Weighted clusters for a compass–Heisenberg-type model on the bilayer honeycomb lattice, K = (−1, −1, −1), J = −0.2

Spins 1/2 with Pauli matrices σ = (X, Y, Z) sit on the infinite bilayer honeycomb lattice. Its 2D cell has four sites (A1, A2, B1, B2), and B2(0,−1) is B2 shifted by (0,−1) cells. Each cell's eight bonds form three symmetry classes:
class 1, K₁ = −1: x-bonds A1–B2, A1–B2(0,−1); y-bonds A2–B1, A2–B1(0,1) (in a layer, making chains)
class 2, K₂ = −1: x-bond A2–B1(1,0); y-bond A1–B2(−1,0) (in a layer, making dimers)
class 3, K₃ = −1: x-bond A2–B2; y-bond A1–B1 (rungs, making dimers)
H = Σ K σᵞᵢσᵞⱼ + J Σ σᵢ·σⱼ counts each bond once, with J = −0.2. Here γ is the bond's own axis. Bound the ground-state energy per site, e.

Bounds are rounded outwards (lower ones down, upper ones up). Unless stated otherwise, gaps and percentages come from the printed numbers.

Let k₁, k₂, k₃ be the means of ⟨σᵞσᵞ⟩ over each class and c₁, c₂, c₃ those of ⟨σ·σ⟩ over each class. Then e = −k₁ − 0.5 k₂ − 0.5 k₃ − 0.2 c₁ − 0.1 c₂ − 0.1 c₃. A symmetry that permutes the bonds' axes permutes X, Y and Z with them, by a rotation that includes time reversal if the permutation is odd. One bond is diagonal in Bell states, with levels 1.6, 0.8, −1.2, −1.2. Term by term, e ≥ −2 × 1.2 = −2.4000.

Any state bounds e from above. These repeat a unit along the given cell vectors, perhaps with commuting or disjoint gates on top, so that interval arithmetic can evaluate them on the infinite lattice.
optimized unit | repeated by | e ≤
four unentangled spins | (1,0) (0,1) | −1.5094
four spins with 8 commuting gates exp(−iθSᶻSᶻ), one a bond, in local axes | (1,0) (0,1) | −1.5459
one 12-site cluster | (1,1) (1,−2) | −1.5382
one 12-site cluster joined by three 4-site gates | (1,1) (1,−2) | −1.5506

For Anderson's cluster bound, spread one cell's total couplings, −4 for k₁, −2 for k₂, −2 for k₃, −0.8 for c₁, −0.4 for c₂ and −0.4 for c₃, over the matching terms in a cluster, to make an operator W. Averaged over its symmetry copies, ⟨W⟩ = 4e in the ground state, so e ≥ λ/4 for its lowest eigenvalue λ. The weights can be tuned, and other terms added with weights that cancel over equivalent places, since neither changes that average. These are five of 37 clusters tried with tuned weights, each the best trade-off of bound and simplicity in its size range, except III, picked as a weaker contrast:
I, a class-1 bond with four of its six neighbours: A1, B2, A2, B1, A1(0,1), A1(1,0)
II, A1 with its four neighbours and three further sites: A1, B2(−1,0), B1, A2(−1,0), B2, B2(0,−1), A2, A2(0,−1)
III, a square with four of its eight neighbours: A1, B1, A2(−1,0), B2(−1,0), A2, A1(−1,0), A2(0,−1), A1(−1,1)
IV, A1 with its four neighbours and six further sites: A1, B2(−1,0), B1, A2(−1,0), B2, B2(0,−1), A1(1,0), A1(1,−1), B2(1,−1), A2, A2(0,−1)
V, A1 with its four neighbours and eight further sites: A1, B2(−1,0), B1, A2(−1,0), B2, B2(0,−1), A1(1,0), A1(1,−1), B2(1,−1), A2, A2(0,−1), A1(−1,0), A1(−1,1)

The table has certified lower bounds on e, with the number of free weights in brackets. The gap is from a row's best bound to the best trial state's energy, relative to that energy's magnitude, 1.5506.
cluster | sites | bonds by class | equal weights | tuned weights | added pair terms | added four-site terms | gap | seconds
I | 6 | 3+1+2 | −1.7120 | −1.6878 (6) | −1.6681 (21) | −1.6666 (68) | 7.5% | 0.4
II | 8 | 4+2+4 | −1.7202 | −1.6531 (8) | −1.6271 (20) | not run | 4.9% | 0.8
III | 8 | 4+2+2 | −1.9104 | none free | −1.6457 (1) | none free | 6.1% | 0.4
IV | 11 | 6+4+4 | −1.7173 | −1.6147 (12) | −1.5902 (49) | not run | 2.6% | 10
V | 13 | 8+4+4 | −1.7658 | −1.6057 (14) | −1.5841 (70) | not run | 2.2% | 60
On V, tuned weights close 74% of the gap from −1.7658 and added pair terms 10%.

Number the sites of IV from 1 to 11. Each row's terms share its weight evenly.
for | terms | equal weight | mean in a ground state of that W | tuned weight
k₁ | 1–5, 1–6 | −4/3 | 0.890 | −2.48
k₁ | 3–10, 3–11 | −4/3 | 0.552 | −1.15
k₁ | 7–9, 8–9 | −4/3 | 0.964 | −0.37
k₂ | 1–2 | −0.5 | 0.271 | −0.34
k₂ | 3–4 | −0.5 | 0.710 | −0.44
k₂ | 5–7, 6–8 | −1 | 0.256 | −1.22
k₃ | 1–3 | −0.5 | 0.307 | −1.21
k₃ | 2–4 | −0.5 | 0.947 | −0.15
k₃ | 5–10, 6–11 | −1 | 0.793 | −0.64
c₁ | 1–5, 1–6 | −4/15 | 0.929 | −0.94
c₁ | 3–10, 3–11 | −4/15 | 0.974 | 0.36
c₁ | 7–9, 8–9 | −4/15 | 0.968 | −0.22
c₂ | 1–2 | −0.1 | 0.991 | −0.07
c₂ | 3–4 | −0.1 | 0.774 | −0.26
c₂ | 5–7, 6–8 | −0.2 | 0.999 | −0.07
c₃ | 1–3 | −0.1 | 0.866 | −0.52
c₃ | 2–4 | −0.1 | 0.973 | 0.15
c₃ | 5–10, 6–11 | −0.2 | 0.846 | −0.03
Equal weights let k₁ be 0.552 on 3–10 but 0.964 on the equivalent 7–9. Tuning gives these two terms the weights −0.58 and −0.19, and both means become 0.717 in a mixture of the tuned W's lowest states. With these rounded weights, interval Cholesky factorization proves W ≥ −6.4588, so e ≥ −1.6147.

That optimum still tells apart operators that the lattice makes equivalent. Added terms equalize the sets (a), (b) and (c) in turn, each the best of up to four tried, using four of the 37 further free weights.
set | added terms | mean just before its turn | weight
(a) | X₂X₃ | 0.368 | −0.38
(a) | Y₂Y₃ | 0.668 | 0.38
(b) | Y₂Y₅, Y₂Y₆ | 0.376 | 0.29
(b) | Y₅Y₉, Y₆Y₉ | 0.299 | −0.29
(c) | Z₁Z₅, Z₁Z₆ | −0.132 | 0.21
(c) | Z₃Z₁₀, Z₃Z₁₁ | −0.180 | −0.11
(c) | Z₇Z₉, Z₈Z₉ | −0.249 | −0.1
The 18 earlier weights are now −2.41, −1.21, −0.38, −0.9, −0.26, −0.84, −1.39, 0.06, −0.67, −1.37, 0.41, 0.16, −0.14, −0.13, −0.13, −0.51, 0.07, 0.04. With this rounding, W ≥ −6.3839, so e ≥ −1.5960, a gain of 0.0187. With unrounded weights, the three steps bring 79%, 10% and 11% of the gain. The table's −1.5902 comes from a separate certificate, with all 49 free weights tuned to seven decimals.

The best lower bound is the table's entry for V with added pair terms, whose certificate isn't printed. So −1.5841 ≤ e ≤ −1.5506, which is 0.0412 to 0.0747 below the unentangled state's −1.5094. Diagonalizing 16 sites with periods (2,−2) (1,1) gives an uncertified −1.5677.
uncertified mean | optimum of cluster V | best trial state | difference × coefficient in e
k₁ | 0.7069 | 0.7515 | −0.0446
k₂ | 0.4408 | 0.3342 | 0.0533
k₃ | 0.5705 | 0.5299 | 0.0203
c₁ | 0.9574 | 0.9471 | 0.0021
c₂ | 0.9216 | 0.9679 | −0.0046
c₃ | 0.8778 | 0.8087 | 0.0069
The last column adds up to 0.0334, which differs from cluster V's gap of 0.0335 owing to rounding.

Retuning cluster IV, without added terms, at other values of J gives these bounds, beside some of its uncertified means:
J | e ≥ | c₁ | c₂ | c₃
−0.8 | −2.7618 | 0.99 | 0.97 | 0.96
−0.6 | −2.3731 | 0.98 | 0.95 | 0.95
−0.4 | −1.9892 | 0.97 | 0.93 | 0.93
0 | −1.2707 | 0.76 | 0.48 | 0.54
0.2 | −1.1178 | 0.42 | 0.10 | 0.23
0.6 | −1.2173 | −1.19 | −1.16 | −1.09
Used as a trial state at another J, the original ground state has energy e + (c₁ + 0.5 c₂ + 0.5 c₃)(J + 0.2), which can't be below that row's bound. Since e ≤ −1.5506, J = 0 gives c₁ + 0.5 c₂ + 0.5 c₃ ≥ (−1.2707 + 1.5506)/0.2 ≥ 1.399.